Cutting an acyclic C₁₄H₁₆ non-Kekulé diradical into fragments: lower bounds in the Hubbard model

The molecule is C₁₄H₁₆, with the SMILES [CH2]C=CC(C=C)=CC=CC(=C)C([CH2])=C. Its 14 carbons, numbered in that order, have one π orbital each, and the 13 bonds are 1–2–3–4–5–6, 7–8–9–10–11, 12–13, 4–7, 10–12 and 12–14. The Hamiltonian is H = −t Σ hᵢⱼ + U Σ nᵢ↑nᵢ↓, where hᵢⱼ = Σσ (c†ᵢσ cⱼσ + h.c.) hops along a bond. Here t = 1 and U = 6, so energies are in units of t.

We bound E₀, the lowest energy of this finite lattice model with 14 π electrons, using interacting pieces of at most six atoms.

Bounds are rounded outwards (lower ones down, upper ones up, after a tiny safety margin that can shift even round values). Gaps and percentages come from the printed numbers.

From above, the best determinant found, which breaks spin symmetry with |n↑ − n↓| up to 0.95, gives −4.194 and a matrix-product state of bond dimension 200 gives E₀ ≤ −5.441, with a hopping energy of −9.93. For a lower bound, put xᵢ = nᵢ − 1 and qᵢ = xᵢ²/2. Since Σxᵢ = 0, the on-site terms equal 6Σqᵢ. If H is cut into pieces, E₀ is at least the sum of their lowest eigenvalues, each taken over all electron numbers N and spins S (Anderson's bound).

Start with the bonds. Each term is shared equally among those of the 13 pieces that contain it. Like pieces share a row.

piece | how many | N, S | energy ≥
−h₁₂ + 6q₁ + 3q₂ | 2 | 2, 0 | −0.7604
−h₂₃ + 3(q₂ + q₃) | 3 | 2, 0 | −1.0001
−h₃₄ + 3q₃ + 2q₄ | 4 | 2, 0 | −1.1085
−h₁₀,₁₁ + 2q₁₀ + 6q₁₁ | 3 | 2, 0 | −0.8285
−h₁₀,₁₂ + 2(q₁₀ + q₁₂) | 1 | 2, 0 | −1.2361

So E₀ ≥ −2×0.7604 − 3×1.0001 − 4×1.1085 − 3×0.8285 − 1.2361 = −12.6767. The pieces' ground states disagree: ⟨q₁₀⟩ is 0.073 in {10, 11} but 0.138 in {10, 12} (the symmetry-averaged trial state has 0.074). Moving a little of a term to the piece where it contributes the higher energy raises the sum.

The next table tunes the shares, then adds a free-electron piece that spans the whole graph (its minimum is −Σ|one-electron levels|), and then lets overlapping pieces trade terms Sᵢ·Sⱼ, xᵢxⱼ and longer hops that cancel in the sum. A piece that lies inside a larger one is dropped.

pieces | how many | atoms in each | equal | tuned | free piece | trades | gap/hopping energy | seconds
bonds | 13 | 2 | −12.677 | −12.422 | −11.180 | −11.180 | 58% | 2.5
stars (an atom and its neighbours) | 9 | 3–4 | −7.423 | −6.196 | −6.196 | −6.099 | 6.6% | 3.4
connected triples | 15 | 3 | −8.207 | −7.087 | −7.087 | −6.983 | 16% | 5.4
connected sets of four | 18 | 4 | −8.161 | −5.991 | −5.991 | −5.859 | 4.2% | 13
bonds with all their neighbours | 8 | 4–6 | −7.218 | −5.842 | −5.842 | −5.751 | 3.1% | 14

For the bonds with all their neighbours, the three steps remove 77%, 0% and 5% of the equal shares' gap.

Here is a whole certificate on the bonds with all their neighbours, with the shares from the column “tuned” rounded. A piece's slack is its mean in the trial state less its bound.

piece | copies | N, S | energy ≥ | slack
−(h₁₂ + h₂₃) − 0.37h₃₄ + 6(q₁ + q₂) + 4.82q₃ − 0.24q₄ | 1 | 4, 0 | −1.130 | 0.056
0.02q₃ + 0.03q₄ | 1 | 2, 0 or 2, 1 | −0.001 | 0.004
−0.35h₃₄ − 0.83h₄₅ − 0.3h₄₇ − h₅₆ + 0.69q₃ + 3.62q₄ + 5.99q₅ + 6q₆ − 0.08q₇ | 1 | 4, 0 or 6, 0 | −1.138 | 0.064
−0.28h₃₄ − 0.17h₄₅ − 0.47h₄₇ − 0.2h₇₈ + 0.47q₃ + 2.73q₄ + 0.01q₅ + 2.65q₇ + 0.14q₈ | 1 | 5, 1/2 | −0.493 | 0.083
−0.23h₄₇ − 0.6h₇₈ − 0.39h₈₉ − 0.14q₄ + 3.12q₇ + 3.71q₈ + 0.68q₉ | 1 | 4, 0 | −0.597 | 0.083
−0.2h₇₈ − 0.32h₈₉ − 0.11h₉,₁₀ + 0.31q₇ + 2.03q₈ + 1.69q₉ − 0.06q₁₀ | 1 | 3, 1/2 or 5, 1/2 | −0.298 | 0.042
−0.29h₈₉ − 0.64h₉,₁₀ − 0.59h₁₀,₁₁ − 0.25h₁₀,₁₂ + 0.12q₈ + 3.73q₉ + 3.29q₁₀ + 3.71q₁₁ − 0.03q₁₂ | 1 | 5, 1/2 | −0.778 | 0.060
−0.25h₉,₁₀ − 0.41h₁₀,₁₁ − 0.75h₁₀,₁₂ − (h₁₂,₁₃ + h₁₂,₁₄) − 0.1q₉ + 2.77q₁₀ + 2.29q₁₁ + 6.03q₁₂ + 6(q₁₃ + q₁₄) | 1 | 5, 1/2 or 7, 1/2 | −1.416 | 0.017

So E₀ ≥ −1.130 − 0.001 − 1.138 − 0.493 − 0.597 − 0.298 − 0.778 − 1.416 = −5.851. The slacks add up to 0.409, which is this certificate's gap up to rounding, and 20% of that lies in the piece on {3, 4, 5, 7, 8}. The best entry in the table of all the cuts gives −5.751 ≤ E₀ ≤ −5.441.